Temple's bound for H₆⁵⁺ as a piece of the triangular lattice

Nuclei 1–6, each of charge 1, are fixed in the xy plane at (0,0), (0,2), (1,1), (2,0), (2,2) and (3,3), with x in units of 1 and y in units of √3. An electron in ℝ³, at distances r₁, …, r₆ from them, has H = −½Δ − 1/r₁ − … − 1/r₆ in atomic units. We enclose its ground energy E from a trial function's mean ⟨H⟩ and variance σ².

Bounds are rounded outwards (lower ones down, upper ones up), and gaps come from the printed numbers. Each basis's ⟨H⟩ and Eckart's numerator are rounded up, and ρ and Eckart's denominator down.

The point group is Cs, and no two sites are equivalent. The distances, which the sums use unrounded, are
site | to 1 | to 2 | to 3 | to 4 | to 5 | to 6 | others' charge/distance, summed | ⟨H⟩ in its 1s orbital
1 | 0 | 3.46 | 2 | 2 | 4 | 6 | 1.71 | −2.15
2 | 3.46 | 0 | 2 | 4 | 2 | 3.46 | 1.83 | −2.27
3 | 2 | 2 | 0 | 2 | 2 | 4 | 2.25 | −2.64
4 | 2 | 4 | 2 | 0 | 3.46 | 5.29 | 1.73 | −2.17
5 | 4 | 2 | 2 | 3.46 | 0 | 2 | 2.04 | −2.45
6 | 6 | 3.46 | 4 | 5.29 | 2 | 0 | 1.39 | −1.87

The ground state has no node, so the group leaves it unchanged, and all trial functions below are invariant too. If ρ is at most the next level of that symmetry, then ⟨(H−E)(H−ρ)⟩ ≥ 0, so E ≥ ⟨H⟩ − σ²/(ρ − ⟨H⟩) once ⟨H⟩ < ρ. Birman–Schwinger with N Sturmian shells on each of the 6 sites and a bounded tail certifies these floors under the first three such levels:
N | lowest | second | third | time
2 | −3.74 | −3.66 | −3.58 | 60 ms
4 | −2.90 | −2.60 | −2.34 | 50 ms
6 | −2.82 | −2.45 | −2.15 | 0.1 s
8 | −2.81 | −2.43 | −2.12 | 0.6 s
10 | −2.797 | −2.417 | −2.111 | 2.6 s
So take ρ = −2.42.

As a first trial function u, add up
3e^(−1.2r₁²);
4e^(−1.2r₂²);
3e^(−0.15r₃²) + 10e^(−1.2r₃²);
3e^(−1.2r₄²);
6e^(−1.2r₅²);
e^(−1.2r₆²).
With T = −½Δ and V = T − H, normalized u has ⟨T⟩ = 0.589, ⟨V⟩ = 3.289, ‖Tu‖² = 1.255, 2⟨Tu,Vu⟩ = 5.457 and ⟨V²⟩ = 12.152. So ⟨H⟩ is in [−2.701, −2.700] and σ² = ‖Hu‖² − ⟨H⟩² ≈ 1.255 − 5.457 + 12.152 − 7.292, from unrounded integrals, is at most 0.659, which gives E ≥ −2.701 − 0.659/0.28 ≥ −5.06.

Now give each site Gaussians with exponents 0.03×2.5ʲ, j = 0–31 for s, 1–10 for p, 1–6 for d and 2–4 for f, and keep their combinations of that symmetry; the interval integrals take 46 s. Temple uses the Ritz vector, and Lehmann's bound is Temple's maximized over the basis, which grows in j or in angular momentum, whichever gives the smaller σ². The split is the percentage of σ² within 0.1 of a site, from 0.1 to 1, and beyond 1 (uncertified).
basis | size | ⟨H⟩ | σ² ≤ | split | Temple | Lehmann | its gap/(−E)
s, j≤3 | 24 | −2.726 | 0.510 | 35/54/11 | −4.40 | −4.30 | 56%
s, j≤6 | 42 | −2.780 | 0.301 | 78/18/4 | −3.62 | −3.53 | 27%
s, j≤10 | 66 | −2.782 | 0.0827 | 62/23/15 | −3.02 | −3.00 | 7.8%
s, j≤15 | 96 | −2.7821 | 0.0364 | 16/51/33 | −2.883 | −2.876 | 3.4%
sp, j≤15 | 216 | −2.7910 | 0.0130 | 47/36/17 | −2.827 | −2.820 | 1.0%
spd, j≤15 | 324 | −2.7919 | 0.00563 | 98/1/1 | −2.808 | −2.807 | 0.54%
spd, j≤20 | 354 | −2.79198 | 0.000691 | 82/12/6 | −2.7939 | −2.7937 | 0.062%
spd, j≤25 | 384 | −2.791984 | 0.000216 | 42/37/21 | −2.79257 | −2.79237 | 0.014%
spdf, j≤25 | 456 | −2.791990 | 0.000125 | 60/26/14 | −2.79233 | −2.79223 | 0.0086%
spdf, j≤31 | 492 | −2.7919901 | 7.18×10⁻⁵ | 31/44/25 | −2.792184 | −2.792087 | 0.0035%
In the last row Temple's bound is 7.18×10⁻⁵/0.372 ≈ 0.00019 under ⟨H⟩, and beats the Sturmian floor −2.797.

Raising the top exponent from 27940 to 2.7×10⁶ divides σ² by 8.1 and lifts Temple's bound by 0.014, while the unrounded ⟨H⟩ moves by 8×10⁻⁹. A missing cusp costs variance in proportion to (charge × ψ)² at the site. The best ψ has |ψ| = 0.15 at {1}, |ψ| = 0.24 at {2}, |ψ| = 0.54 at {3}, |ψ| = 0.16 at {4}, |ψ| = 0.32 at {5} and |ψ| = 0.041 at {6}, which, counting every site, predicts shares of 5%, 12%, 58%, 5%, 20% and <1% (rounded to total 100%); within 0.1 of the sites, the row spd, j≤15 has 5%, 11%, 58%, 5%, 20% and <1%.

Leaving out some of the 492 functions moves the two unrounded bounds as follows:
left out | ⟨H⟩ rises by | Lehmann falls by
j>10 | 6.7×10⁻⁶ | 0.13
exponents up to 0.075 | 2.3×10⁻⁷ | 3.2×10⁻⁶
p | 0.00064 | 0.014
d | 0.00077 | 0.011
f | 5.4×10⁻⁶ | 0.00014
those on {1} | 0.0021 | 0.0030
those on {2} | 0.0053 | 0.012
those on {3} | 0.029 | 0.13
those on {4} | 0.0023 | 0.0033
those on {5} | 0.0091 | 0.0084
those on {6} | 0.00016 | 0.00081

The second level's floor from N = 2, −3.66, is under E itself and can't serve as ρ. With ρ = −2.6 from N = 4, Temple's last gap would be 0.00037 in place of 0.00019. Lehmann's method with two levels under ρ = −2.12 gives E ≥ −2.792043. Its floor for the second level of this symmetry, with the second Ritz value, puts that level in [−2.409204, −2.409114], which is [0.38278, 0.38293] above E. By Eckart's inequality, at most (⟨H⟩ − E)/(ρ − E) ≤ 5.3×10⁻⁵/0.372 ≤ 0.00015 of the last Ritz vector's squared norm lies outside the true state. Altogether −2.792043 ≤ E ≤ −2.7919901.